Hydrogen in a spherical cavity with a screening cloud: Temple and Lehmann bounds

In atomic units, H = −½∇² − 1/r + 0.125 − (1/3456)r² acts in the 3D continuum region r < 12, with ψ = 0 at r = 12. The terms after the first two are the potential of a uniform cloud of charge −1 that fills the ball. Enclose E, the second level with ℓ = 2. Levels are counted within that sector.

Bounds, including intermediate ones, are rounded outwards (lower ones down, upper ones up). Gaps and percentages come from the printed numbers.

If E < ρ ≤ E₃, the third level, then (H − E)(H − ρ) ≥ 0. That gives Temple's E ≥ ⟨H⟩ − variance/(ρ − ⟨H⟩) whenever ⟨H⟩ < ρ. The terms 0.125 − (1/3456)r² are at least 1/12. Removing the wall at r = 12 lowers every level, to the Coulomb level n = 2 + 3 = 5, so E₃ ≥ −1²/(2·5²) + 1/12 ≥ 0.06333. A share 0.32 of the kinetic energy holds −1/r above its level n = 3, −(1/18)/0.32. The other 0.68 sees the empty cavity, whose third level exceeds 0.5272, so E₃ ≥ 0.68·0.5272 − (1/18)/0.32 + 1/12 ≥ 0.2682. The tangent 1/r ≤ 2/r² + 1/8 turns the empty cavity's Bessel order 5/2 into 3/2. That function's third positive zero exceeds 10.904, so E₃ ≥ 10.904²/288 − 1/8 + 1/12 ≥ 0.3711. Rounding down, take ρ = 0.37.

Put r = 12x and write the radial function as r² f(x). On 0 < x < 1,
  Hf = [−x f″ − 6f′ − (24 − 36x + 12x³)f]/(288x).
The measure is x⁶ dx, and f needs f(1) = 0. The first three basis functions are
  f₁ = 1 − x,  Hf₁ = −(1/16)/x + 5/24 − (1/8)x − (1/24)x² + (1/24)x³
  f₂ = x − x²,  Hf₂ = −(1/48)/x − 5/144 + (5/24)x − (1/8)x² − (1/24)x³ + (1/24)x⁴
  f₃ = x² − x³,  Hf₃ = −7/144 + (5/24)x² − (1/8)x³ − (1/24)x⁴ + (1/24)x⁵
i, j | ⟨fᵢ, fⱼ⟩ | ⟨fᵢ, Hfⱼ⟩ | ⟨Hfᵢ, Hfⱼ⟩
1, 1 | 1/252 | 137/332640 | 15643/207567360
1, 2 | 1/360 | 433/1330560 | 95749/1245404160
2, 2 | 1/495 | 7151/25945920 | 8713/103783680
1, 3 | 1/495 | 647/2471040 | 47923/622702080
2, 3 | 1/660 | 2425/10378368 | 109597/1245404160
3, 3 | 1/858 | 2677/12972960 | ≈9.54452267e-5

The 2×2 secular equation ε² − 0.391863ε + 0.0253135 ≈ 0 has roots 0.081583 and 0.31029 (rounded up), so E ≤ 0.31029. Lehmann's vector, which maximizes the Temple bound, is near
  f = 2f₁ − f₂ = 2 − 3x + x²,
  Hf = −(5/48)/x + 65/144 − (11/24)x + (1/24)x² + (1/8)x³ − (1/24)x⁴,
with ⟨H⟩ = 343/3744 ≈ 0.0916 and variance 0.003090. Subtracting 0.003090/0.2784 ≈ 0.0111 gives E ≥ 0.0805.
The 3×3 secular equation ε³ − 0.972070ε² + 0.220261ε − 0.0118461 ≈ 0 has roots 0.079225, 0.22334 and 0.66951 (rounded up), so E ≤ 0.22334. Lehmann's vector is near
  f = 11f₁ − 28f₂ + 16f₃ = 11 − 39x + 44x² − 16x³,
  Hf = −(5/48)/x + 179/72 − (173/24)x + (51/8)x² − (3/8)x³ − (11/6)x⁴ + (2/3)x⁵,
with ⟨H⟩ = 14065/62136 ≈ 0.2264 and variance 0.001803. Subtracting 0.001803/0.1436 ≈ 0.0126 gives E ≥ 0.2138.

More polynomials close the gap, which is given relative to Δ = E₃ − E ≈ 0.218:
functions | Ritz upper | Temple with Ritz's vector | Lehmann lower | gap/Δ | seconds
2 | 0.32 | −1.19 | 0.08 | 1.1 | 0.002
3 | 0.2234 | 0.1815 | 0.2142 | 0.042 | 0.003
4 | 0.219711 | 0.219661 | 0.219664 | 2.2e-4 | 0.004
5 | 0.219707 | 0.219596 | 0.219670 | 1.7e-4 | 0.006
7 | 0.2197025018 | 0.2197024990 | 0.2197025004 | 6.4e-9 | 0.01

The lower bound that each floor gives, with three functions (the last is min Hψ/ψ for a polynomial with two nodes):
floor | ρ | Lehmann
free atom | 0.06333 | no bound
shared kinetic energy | 0.2682 | 0.18458
inverse-square tangent | 0.3711 | 0.21430
local energy | 0.438 | 0.21827
At ρ = 0.37, raising the lower bound from 0.2142 to 0.2197025004 closes 60% of the 3-function gap.

Local-energy bounds on the same level with ∂ψ/∂r = −σψ at r = 12:
σ | lower | upper
0 | 0.13042 | 0.13043
0.08 | 0.13797 | 0.13798
0.8 | 0.18268 | 0.18269
∞ (ψ = 0) | 0.21970 | 0.21971